Adding strictly correlated electrons to 6 sites of a square lattice

A finite lattice model has any number of electrons, at most one per site. The sites are A (0,0), B (0,1), C (1,1), D (0,2), E (1,2), F (0,3):

  A
  B C
  D E
  F

The screened pair energy 100 exp(−r/2)/r is rounded to w = 61, 35, 18, 15, 7 at squared distances r² = 1, 2, 4, 5, 9. For 0 ≤ x ≤ 0.8 the mean occupations are ρ = A x, B 0.5, C 0.2 + x, D 0.9, E 0.5, F 0.5. A plan is a mixture of configurations (lists of occupied sites) with these means, and V(x) is the least mean repulsion of any plan.

The pair energies are
   B  C  D  E  F
A 61 35 18 15  7
B    61 61 35 18
C       35 61 15
D          61 61
E             35

Lower bounds. For a potential u on the sites, let c be the least of repulsion minus summed u over the 64 configurations. Averaging over a plan gives V(x) ≥ c + Σ u_i ρ_i(x), a line of slope u_A + u_C. Each u below is optimal at the stated x, and a configuration that attains c is in brackets.
1. At x = 0, u = (33, 96, 67, 148, 96, 79) has c = 94 − 277 = −183 (ADE) and Σuρ = 282.1 + 100x, so V ≥ 99.1 + 100x.
2. At x = 0.8, u = (121, 201, 175, 184, 155, 101) has c = 372 − 782 = −410 (ABCDF) and Σuρ = 429.1 + 296x, so V ≥ 19.1 + 296x.
3. Lines 1 and 2 cross at x ≈ 0.41, where u = (68, 137, 137, 152, 137, 83) has c = 225 − 494 = −269 (ACDE) and Σuρ = 342.7 + 205x, so V ≥ 73.7 + 205x.
4. Lines 1 and 3 cross at x ≈ 0.24, where u = (60, 123, 94, 152, 100, 83) has c = 171 − 389 = −218 (ACDF) and Σuρ = 308.6 + 154x, so V ≥ 90.6 + 154x.
5. Lines 2 and 3 cross at x = 0.6, where u = (94, 174, 148, 174, 148, 94) has c = 251 − 590 = −339 (ABDE) and Σuρ = 394.2 + 242x, so V ≥ 55.2 + 242x.
6. Lines 1 and 4 cross at x ≈ 0.16, where u = (56, 119, 90, 148, 96, 79) has c = 88 − 294 = −206 (ACD) and Σuρ = 298.2 + 146x, so V ≥ 92.2 + 146x.
7. Lines 3 and 4 cross at x ≈ 0.33, where u = (60, 129, 129, 152, 129, 83) has c = 171 − 424 = −253 (ACDF) and Σuρ = 333.1 + 189x, so V ≥ 80.1 + 189x.
8. Lines 2 and 5 cross at x ≈ 0.67, where u = (114, 194, 168, 174, 148, 94) has c = 271 − 650 = −379 (ABCD) and Σuρ = 408.2 + 282x, so V ≥ 29.2 + 282x.
9. Lines 2 and 8 cross at x ≈ 0.72, where u = (118, 198, 172, 178, 152, 98) has c = 271 − 666 = −395 (ABCD) and Σuρ = 418.6 + 290x, so V ≥ 23.6 + 290x.

Upper bounds. At both ends, and wherever the highest line changes, a plan attains it:
x = 0: 0.3 DE + 0.2 BDF + 0.2 CDF + 0.1 BD + 0.1 BDE + 0.1 BEF costs 0.3·61 + 0.2·140 + 0.2·111 + 0.1·61 + 0.1·157 + 0.1·88 = 99.1.
Lines 1 and 6, x = 6.9/46 = 0.15: 0.35 CDF + 0.25 BDE + 0.15 ADE + 0.1 BD + 0.1 BEF + 0.05 BDF costs 0.35·111 + 0.25·157 + 0.15·94 + 0.1·61 + 0.1·88 + 0.05·140 = 114.1.
Lines 6 and 4, x = 1.6/8 = 0.2: 0.3 BDE + 0.3 CDF + 0.1 ACD + 0.1 ADE + 0.1 BDF + 0.1 BEF costs 0.3·157 + 0.3·111 + 0.1·88 + 0.1·94 + 0.1·140 + 0.1·88 = 121.4.
Lines 4 and 7, x = 10.5/35 = 0.3: 0.4 BDE + 0.2 ACDF + 0.2 CDF + 0.1 ACD + 0.1 BEF costs 0.4·157 + 0.2·171 + 0.2·111 + 0.1·88 + 0.1·88 = 136.8.
Lines 7 and 3, x = 6.4/16 = 0.4: 0.4 ACDF + 0.3 BDE + 0.1 BCD + 0.1 BEF + 0.1 CDE costs 0.4·171 + 0.3·157 + 0.1·157 + 0.1·88 + 0.1·157 = 155.7.
Lines 3 and 5, x = 18.5/37 = 0.5: 0.4 ACDF + 0.3 BDE + 0.1 ACDE + 0.1 BCD + 0.1 BCEF costs 0.4·171 + 0.3·157 + 0.1·225 + 0.1·157 + 0.1·225 = 176.2.
Lines 5 and 8, x = 26/40 = 0.65: 0.25 ACDE + 0.25 ACDF + 0.15 ABDE + 0.15 BCDF + 0.1 BCD + 0.1 BCEF costs 0.25·225 + 0.25·171 + 0.15·251 + 0.15·251 + 0.1·157 + 0.1·225 = 212.5.
Lines 8 and 9, x = 5.6/8 = 0.7: 0.3 ACDE + 0.2 ACDF + 0.2 BCDF + 0.1 ABCD + 0.1 ABDE + 0.1 BCEF costs 0.3·225 + 0.2·171 + 0.2·251 + 0.1·271 + 0.1·251 + 0.1·225 = 226.6.
Lines 9 and 2, x = 4.5/6 = 0.75: 0.35 ACDE + 0.25 BCDF + 0.15 ACDF + 0.1 ABCD + 0.1 ABCEF + 0.05 ABDE costs 0.35·225 + 0.25·251 + 0.15·171 + 0.1·271 + 0.1·343 + 0.05·251 = 241.1.
x = 0.8: 0.4 ACDE + 0.2 BCDF + 0.1 ABCD + 0.1 ABCDF + 0.1 ABCEF + 0.1 ACDF costs 0.4·225 + 0.2·251 + 0.1·271 + 0.1·372 + 0.1·343 + 0.1·171 = 255.9.
Mixing neighbouring plans attains it in between, so V is exact throughout. Its greatest sag below its end-to-end chord is 21.8, and relative to that the largest gap was 80% with 2 lines, 21% with 3, 17% with 4, 5.0% with 5 or 6, 3.4% with 7 and 0.79% with 8.

At a kink two potentials are optimal, so their difference stops a combination of counts n from fluctuating:
x | slope | in every optimal plan
0.15 | 100 → 146 | n(ABC) = 1
0.2 | 146 → 154 | n(ABCDEF) = 3
0.3 | 154 → 189 | 35n(C) + 29n(E) + 6n(B) = 35, and also n(BC) = 1
0.4 | 189 → 205 | n(ABCE) = 2
0.5 | 205 → 242 | 37n(B) + 26n(A) + 22n(D) + 11n(CEF) = 70, and also n(AB) = 1
0.65 | 242 → 282 | n(ABC) = 2
0.7 | 282 → 290 | n(ABCDEF) = 4
0.75 | 290 → 296 | 2n(D) + n(ABCEF) = 5
For any bias b between 100 and 146, V(x) − bx is least at x = 0.15. Of the slope's overall rise of 196, the kinks where the total number is sharp carry 8 at x = 0.2 (three electrons) and 8 at x = 0.7 (four electrons).